Ground-state energy of a 4:1 mixture of parallel dipoles with Z = 1 and 2 in 2 dimensions

Classical parallel dipoles of the species P and Q, with moments Z = 1 and 2, fill a plane in the proportions 4:1. The pair energy is Z_i Z_j/r³. The dipoles are normal to the plane, and there is one per unit area on average. Bound E₀, the infimum of the energy per formula unit P₄Q over all periodic arrangements, with any cell.

Bounds are rounded outwards (lower ones down, upper ones up). Gaps and other differences come from the printed bounds.

Write 1/r³ = (2/√π) ∫ √τ exp(−τr²) dτ. Each Gaussian is nonnegative and so is its transform, so it contributes at least the larger of 0 and ½[(36/5)π/τ − 8], from the mean density and ΣZ² = 8. They cross at τ = (9/10)π. Integrating gives Onsager's smearing bound, E₀ ≥ (4π/3) × 8 × (9/10)^(3/2) ≥ 28.61.

A crystal with the energy ε per particle at density 1 has ερ^(3/2) at density ρ. Coexisting crystals at equal pressure then have the mean energy ⟨ε^(2/5)⟩^(5/2), so the table gives ε^(2/5). It has the pure crystals and the best compounds tried (overall or for this composition), whose free parameters are tuned within a range.
formula | structure type | if unmixed | change | value, at most
P | triangular | – | – | 1.816362
Q | triangular | – | – | 3.162470
PQ | alternating rows (b/a = 1.49) | 2.489416 | 0.00078 | 2.490192
PQ₂ | double rows (b/a = 4.65) | 2.713767 | 0.00025 | 2.714020
PQ₂ | centred honeycomb | 2.713767 | 0.00092 | 2.714685
P₂Q | centred honeycomb | 2.265065 | −0.0030 | 2.262053
P₄Q | squares in squares | 2.085584 | 0.0031 | 2.088730
The lowest combination with the right composition is 2 P + P₂Q, with E ≤ 31.340. Here P₂Q is p6mm with a = 1.939, Q at (0, 0), P at (1/3, 2/3).

More generally, replace each pair energy by a smooth h_ij(r) that is no larger. If the matrix of Fourier transforms ĥ_ij(k) is positive semidefinite, the sum of h over all pairs and self-pairs is a sum of squares over k, so keeping k = 0 alone gives E₀ ≥ [Σ n_i n_j ĥ_ij(0)/5 − Σ n_i h_ii(0)]/2, where n = 4, 1. A semidefinite program takes h_ij as a Gaussian-smoothed pair energy plus a polynomial in r² times a Gaussian, and interval arithmetic verifies it. Its dual is the relaxed optimum, a set of neighbour shells (uncertified, and counted only above 0.02 neighbours) that no crystal need have. The table has the nearest shell of each kind of pair. Gaps are relative to the size of the upper bound.
method | P around P | Q around P | Q around Q | lower bound | gap | seconds (per Gaussian width)
Gaussians | – | – | – | 28.61 | 8.7% | –
degree 3 | 4.72 at 1.02 | 1.68 at 1.19 | – | 31.131 | 0.67% | 0.2
degree 7 | 4.04 at 1.01 | 1.76 at 1.15 | – | 31.229 | 0.35% | 0.2
degree 15 | 4.07 at 1.02 | 1.72 at 1.15 | 0.59 at 2.16 | 31.237 | 0.33% | 0.5
degree 25 | 4.07 at 1.02 | 1.72 at 1.15 | 4.53 at 2.31 | 31.238 | 0.33% | 1.0
So 31.238 ≤ E₀ ≤ 31.340. For comparison, P has 6 P around P at 1.00; P₂Q has 3 P around P at 1.12, 3 Q around P at 1.12 and 6 Q around Q at 1.94.

Do the species mix? For one species with Z = 1 at density 1, the same method proves an energy ε of at least 4.4463725 per particle. By scaling, a fully separated state, whatever its crystals, has E ≥ 5[Σ n (Z²ε)^(2/5)/5]^(5/2) ≥ 31.407, and the pure crystals above give E ≤ 31.408. The combination above is lower, so mixing saves between 0.067 and 0.17 per formula unit.